The form factor and inner probability of an electron screened by a frozen 1s cloud, for l = 0

One particle moves in the 3D continuum with H = −½∇² + V, where V = −1/r + (−1/r − 2) exp(−4r). Its lowest state with angular momentum l = 0 is ψ, with energy E₀. Enclose the form factor F = ⟨sin(qr)/(qr)⟩ at q = 3/2 and the inner probability P that r < 1, using trial functions that are exp(−κr) times a polynomial of n terms. Bounds are rounded outwards. Widths are taken from the printed bounds; other table entries, intermediate steps and diagnostics use unrounded values.

The bound τ is rounded up, except where it multiplies another number. The table's energies E are rounded up too.

The cloud's potential is positive, so V ≥ −2/r, and the second l = 0 level is at least that Coulomb problem's, β = −1/2.

Take the radial trial function φ = (1 − r/10)g, with g = exp(−7r/4). Averages over the density g²r² are [rᵏ exp(−μr)] = (343/16)(k + 2)!/(7/2 + μ)^(k + 3). Hφ = hg, with h = 17/(20r) − 57/32 + 49r/320 + (−1/r − 19/10 + r/5) exp(−4r). The squared norm is 1 − 6/35 + 12/1225 = 1027/1225, while [(1 − r/10)h] ≈ 119/80 − 1493/800 + 159/560 − 3/200 − 343/900 − 343/1875 + 4459/281250 − 0.0004336198 ≈ −0.658445 and [h²] ≈ 0.587356. So E ≈ −0.78539, which before rounding leaves the variance σ² ≈ 0.083758. By Temple and Eckart, φ's angle to ψ has tan θ ≤ τ = σ/(β − E) = 0.28941/0.28539 ≈ 1.0141.

Expanding ⟨ψ|A|φ⟩ about either state shows that their means differ by at most τ(Δ + Δ_ψ), where Δ and Δ_ψ are the standard deviations of A in φ and ψ. For A = sin(3r/2)/(3r/2), φ has ⟨A⟩ ≈ 0.7404 and ⟨A²⟩ ≈ 0.60628, so Δ = 0.2409. The gap limits ψ's spread: Aψ's excited part has the energy ½⟨A′²⟩, so Δ_ψ² ≤ ⟨A′²⟩/(2(β − E)) ≤ 0.9928², as |A′| ≤ 3/4. So ⟨A⟩ ≤ 0.7404 + 1.014×(0.2409 + 0.9928) ≈ 1.992, and likewise ⟨A⟩ ≥ −0.511. Trivially, also ⟨A⟩ ≤ 1.

In φ, P = 1 − (306305/32864) exp(−7/2) ≈ 0.7185 = sin²(1.012). A projector's angle changes by at most θ ≤ 0.7924, so P lies in [0.04, 1.00].

Each row takes the round κ with the least τ, in a range set by a numerical estimate of ⟨r⟩, with round coefficients up to n = 2 and Ritz vectors beyond, all evaluated in exact rationals. The times leave out the search:
n | κ | ms | E | σ | τ | F in φ | in ψ | P in φ | in ψ
1 | 7/4 | 0.5 | −0.803120 | 0.331 | 1.10 | 0.7137 | [−0.63, 1.00] | 0.6792 | [0.01, 1.00]
2 | 7/4 | 1 | −0.785389 | 0.289 | 1.02 | 0.7404 | [−0.52, 1.00] | 0.7185 | [0.04, 1.00]
3 | 2 | 2 | −0.820370 | 0.0280 | 0.0875 | 0.6490 | [0.540, 0.758] | 0.5936 | [0.506, 0.678]
4 | no smaller τ found | – | – | – | – | – | – | – | –
6 | 9/4 | 5 | −0.820697 | 0.00406 | 0.0127 | 0.6455 | [0.629, 0.662] | 0.5921 | [0.579, 0.605]
8 | 5/2 | 9 | −0.820700 | 0.00162 | 0.00507 | 0.6455 | [0.639, 0.652] | 0.5921 | [0.587, 0.598]
12 | 8/3 | 16 | −0.820700 | 5.14×10⁻⁵ | 0.000161 | 0.64546 | [0.64525, 0.64566] | 0.59210 | [0.59194, 0.59226]

The last intervals are 0.064% and 0.054% of their middles wide. Finite differences (uncertified) give F = 0.6455 and P = 0.5921, and the rest of the spectrum from −0.153, so β keeps 48% of the gap. The worked φ's true tan θ is 0.18, against 1.1. For F, the true Δ_ψ is 0.311, against the last row's bound of 0.937.